A moment hierarchy for spins 3/2 on a polyhedron of 6 triangles, 6 pentagons and 3 hexagons

All 20 sites have spin s = 3/2. H = Σ J Sᵢ·Sⱼ over 33 bonds:
J = 1 on the path 1–2–…–20, 1–15, 1–16, 2–4, 2–15, 2–16, 3–7, 5–12, 6–10, 8–17, 9–19, 11–20, 13–15, 14–20, 16–18
It has 1.1×10¹² states and 6 site symmetries. Enclose its ground-state energy E₀.

Bounds are rounded outwards (lower ones down, upper ones up). Gaps and percentages come from the printed bounds.

Luttinger–Tisza. As a matrix, J + diag(μ) ⪰ 0 for μ = 0.97 on {1}, 2.44 on {2,15,16}, 1.66 on {3,4,13,14,17,18}, 2.65 on {5,7,8,12,19,20}, 2.26 on {6,9,11} and 1.96 on {10}. Then H + ½Σ μSᵢ² is a sum of squares, and E₀ ≥ −½Σ μ s(s+1) = −½(0.97×3.75 + 3×2.44×3.75 + 6×1.66×3.75 + 6×2.65×3.75 + 3×2.26×3.75 + 1.96×3.75) ≥ −80.419. With s² instead, unentangled states have ⟨H⟩ ≥ −48.252.

Or split H into solvable pieces and their symmetry images, and add up the minima. S(A) sums the spins on the sites A:
  0.5 S(1,2,15,16)² ≥ 0
  0.5 S₅·S(4,6,12) ≥ −0.5×(3/2)×(9/2 + 1) = −4.125 [6 images]
  S₁₀·S(6,9,11) ≥ −(3/2)×(9/2 + 1) = −8.25
  0.5 S(2,3,4)² ≥ 0.5×(1/2)×(3/2) = 0.375; likewise S(13,14,15)² and S(16,17,18)²
  0.5 S₅·S(4,6) ≥ −0.5×(3/2)×(3 + 1) = −3; likewise S₇·S(3,6), S₈·S(9,17), S₁₂·S(11,13), S₁₉·S(9,18) and S₂₀·S(11,14)
Pairs in several pieces get their full J: 2×0.5 = 1 on 3–7, 5–6, 5–12 (and pairs equivalent by symmetry). Subtract the squares' s(s+1) terms, 6.5×3.75 = 24.375. So E₀ ≥ −6×4.125 − 8.25 + 3×0.375 − 6×3 − 24.375 = −74.25. Luttinger–Tisza's optimum would make 0.5 S₅·S(4,6,12) ≈ −4.96, below its minimum.

Matrix-product states of spin 1 keeping 10, 30, 100 and 300 multiplets (75 s) certify E₀ ≤ −55.791, −58.203, −59.270 and −59.620. From below, minimize ⟨H⟩ over moments that obey ⟨O†O⟩ ≥ 0 for O in a growing span of operators, and two commutator conditions that any ground state meets. Quadratics are Sᵢ·Sⱼ, Sᵢ×Sⱼ and the symmetric traceless tensors SᵢᵃSⱼᵇ (also with i = j). Gaps are relative to the best trial energy, −59.620:
  the identity and the 20 spins, which is Luttinger–Tisza with the best μ (39 moments, <0.1 s): E₀ ≥ −80.218, gap 35%
  + quadratics on the 33 bonds (441 moments, 0.2 s): E₀ ≥ −63.542, gap 6.6%
  + quadratics on 93 pairs within distance 2 (1923 moments, 5 s): E₀ ≥ −62.996, gap 5.7%
  + ⟨[H, Sᵢ·Sⱼ×Sₖ]⟩ = 0 on connected sites (1923 moments, 5 s): E₀ ≥ −62.973, gap 5.6%
  + ⟨[O†, [H, O]]⟩ ≥ 0 on bonds (1923 moments, 6 s): E₀ ≥ −62.932, gap 5.6%
So −3.1466 ≤ E₀/20 ≤ −2.9810. Entanglement gains at least −48.252 + 59.62 = 11.368, and the enclosure's width, 3.312, is 29% of that.

The quadratics gain 17.222 in reaching −62.996. That bound falls to −64.681 (10% of the gain lost) without Sᵢ·Sⱼ, falls to −75.767 (74% of the gain lost) without Sᵢ×Sⱼ and falls to −63.007 (under 1% of the gain lost) without the tensors.

Uncertified mean ⟨Sᵢ·Sⱼ⟩ in the last relaxation (trial state in brackets), for 45 of the 190 pairs:
  distance 1: −1.26 (−1.04) on 3 pairs like 1–2, −1.83 (−1.70) on 6 pairs like 2–3, −0.85 (−0.95) on 3 pairs like 2–15, −0.91 (−0.96) on 3 pairs like 3–4, −2.74 (−2.52) on 6 pairs like 3–7, −2.19 (−2.12) on 6 pairs like 5–6, −2.27 (−2.28) on 3 pairs like 5–12
  distance 2: 0.49 (0.37) on 6 pairs like 1–3
  distance 3: −0.42 (−0.29) on 6 pairs like 1–5
  distance 4: 1.06 (0.63) on 3 pairs like 1–6
The pieces' gap of 25% arises as the trial state's unrounded correlations give 0.5 S(1,2,15,16)² ≈ 1.5 against 0, 0.5 S₅·S(4,6,12) ≈ −3.46 against −4.125, S₁₀·S(6,9,11) ≈ −5.9 against −8.25, 0.5 S(2,3,4)² ≈ 1.27 against 0.375 and 0.5 S₅·S(4,6) ≈ −2.32 against −3.

With ⟨H⟩ at most the trial energy, quadratics and commutators certify that in any ground state ⟨Sᵢ·Sⱼ⟩, averaged over the 3 pairs like 2–15, is in [−1.73, 1.15], which leaves its sign open. Likewise S(S+1) ≤ 38.7, so the total spin is at most 5.